²³Na in the d5/2–s1/2–d3/2 shell model with a Gaussian force

²³Na is modelled as three protons and four neutrons outside an inert ¹⁶O core, in the finite basis of the orbits 0d5/2, 1s1/2 and 0d3/2 at ε = 0, 0.9 and 5.1 MeV. They interact only through the force v exp(−r₁₂²/b²), for oscillator orbitals of length b, with v = −30, −30, 0 and 0 MeV in triplet-even, singlet-even, triplet-odd and singlet-odd states. Bound the ground-state energy E, the lowest of 13,029 levels.

Bounds are rounded outwards (lower ones down, upper ones up). Gaps come from the printed numbers, and each set of other percentages is rounded to sum to 100%, counting any unlisted rest.

Diagonal elements of the interaction V, in MeV:
d5/2–d5/2, J = 0…5: −2.48, −1.45, −0.89, −1.20, −0.47, −2.35
d5/2–s1/2, J = 2, 3: −0.93, −2.32 (T = 0) and −1.39, 0 (T = 1)
d5/2–d3/2, J = 1…4: −3.16, −1.85, −1.04, −2.35 (T = 0) and 0, −0.44, 0, −1.88 (T = 1)
s1/2–s1/2, J = 0, 1: −2.44, −2.44
s1/2–d3/2, J = 1, 2: −2.32, −1.39 (T = 0) and 0, −0.93 (T = 1)
d3/2–d3/2, J = 0…3: −1.65, −1.37, −0.52, −1.97
Between J = 0 pairs in d5/2, s1/2, d3/2, V ≈ [−2.48, −0.80, −2.03; −0.80, −2.44, −0.66; −2.03, −0.66, −1.65].

Average over all determinants of protons (d5/2)³, neutrons (d5/2)⁴. Pair counts times means of the unrounded V, isospin 0 then 1, are 7·(−1.8390) + 14·(−0.7441) for d5/2–d5/2. With Σε = 0, this centroid gives E ≤ −23.29.

H is the sum over 21 pairs of V + (ε₁ + ε₂)/6, whose lowest eigenvalues, with their (J, T), are at least −4.129 (0, 1), −4.063 (1, 0), −2.976 (3, 0) and −2.701 (2, 1). So E ≥ 21·(−4.129) ≥ −86.71. By Sasaki's bound one pair state holds at most (7 − 1)/2 = 3 pairs, so filling the multiplets gives E ≥ 9·(−4.129) + 9·(−4.063) + 3·(−2.976) ≥ −82.66.

Minimizing ⟨H⟩ over two-body density matrices that obey necessary conditions gives a lower bound. Coupled to good angular momentum, the matrix has 63 entries, with ⟨T²⟩ ≥ 3/4. D, Q and G require ⟨O†O⟩ ≥ 0 for O = aa, a†a† and a†a, and T1 and T2 require ⟨O†O + OO†⟩ ≥ 0 for a†a†a† and a†a†a, in blocks labelled by the rank and isospin of O. Where a row's optimum clearly violates a block not yet imposed, one is named.
conditions | blocks, largest size | E ≥ | gap | violated eigenvalue | time
D | 10, 5 | −86.71 | 530% | G(1, 0): −1.8 | 20 ms
DQ | 20, 5 | −86.71 | 530% | G(1, 0): −1.8 | 40 ms
DG | 22, 8 | −39.42 | 60% | T2(3/2, 1/2): −0.14 | 60 ms
DQG | 32, 8 | −39.42 | 60% | T2(3/2, 1/2): −0.14 | 70 ms
+T1 | 45, 22 | −39.39 | 60% | T2(3/2, 1/2): −0.13 | 0.1 s
+T2 | 60, 66 | −36.82 | 34% | – | 0.7 s
From above, Hartree–Fock (0.1 s) gives −30.75 and diagonalization (13,029 states, 0.8 s) gives −33.35. So −36.82 ≤ E ≤ −33.35 MeV, with the lower bound from the +T2 row, whose own certificate isn't printed. Gaps to that upper bound are shares of 10.06 MeV, the trial state's gain below the centroid.

In the trial state, the DQG certificate's squares make up its gap of 6.07 MeV (G 84%, D 16%). Of its 12 G blocks, these matter most. Listed, from unrounded values, are the lowest eigenvalue at the DQ optimum, the MeV lost if the block is dropped, its squares' value in the trial state, and the main transitions in its leading square.
block | eigenvalue | loss | value | transitions
(1, 0) | −1.83 | 9.7 | 0.62 | 54% d3/2→d5/2, 15% s1/2→s1/2, 13% d3/2→d3/2
(1, 1) | −0.37 | 3.2 | 1.26 | 49% d3/2→d5/2, 22% d5/2→d5/2, 14% s1/2→s1/2
(3, 0) | −1.78 | 1.5 | 1.00 | 32% d5/2→d5/2, 26% d5/2→s1/2, 21% s1/2→d5/2
(2, 0) | −1.78 | 0.95 | 0.75 | 59% d3/2→s1/2, 20% d3/2→d5/2, 13% s1/2→d3/2
(3, 1) | −0.36 | 0.42 | 0.92 | 28% d5/2→d5/2, 26% d3/2→d5/2, 23% d5/2→s1/2
(2, 1) | −0.36 | 0.37 | 0.43 | 45% d3/2→s1/2, 20% d3/2→d5/2, 16% s1/2→d5/2
(0, 1) | 0.52 | 0.011 | 0.05 | 76% d3/2→d3/2, 23% d5/2→d5/2
(4, 0) | −1.21 | 0.0054 | 0.06 | 79% d3/2→d5/2, 21% d5/2→d3/2

The orbits' occupations (uncertified), and the number of pairs in the fullest J = 0 isotriplet, with I the total spin:
optimum | d5/2 | s1/2 | d3/2 | pairs | ⟨I²⟩
DQ | 4.15 | 1.47 | 1.39 | 21.00 | −213.0
DQG | 4.66 | 1.61 | 0.73 | 2.47 | 0.01
+T1 | 4.62 | 1.61 | 0.77 | 2.47 | 0.02
+T2 | 4.47 | 1.87 | 0.66 | 1.95 | 0.5
Hartree–Fock | 5.02 | 1.44 | 0.54 | 0.98 | 20.9
diagonalization | 5.08 | 1.36 | 0.55 | 1.49 | 3.8
The +T2 optimum is still no state, as an odd number of nucleons has ⟨I²⟩ ≥ 3/4.

The lowest level of each of these spins, with the same H, has these two lower bounds and upper bound:
I | DQG | +T2 | E ≤
1/2 | −39.39 | −36.82 | −32.86
3/2 | −39.26 | −36.69 | −33.35
5/2 | −39.01 | −36.36 | −33.14
7/2 | −38.64 | −35.85 | −32.30
9/2 | −38.15 | −35.13 | −31.59
11/2 | −37.52 | −34.17 | −30.29
13/2 | −36.71 | −32.91 | −29.90
These figures can't order I = 1/2, 5/2, 7/2, 9/2 or 11/2 against I = 3/2. Above the I = 3/2 level, I = 13/2 lies at 0.44 to 6.79 MeV.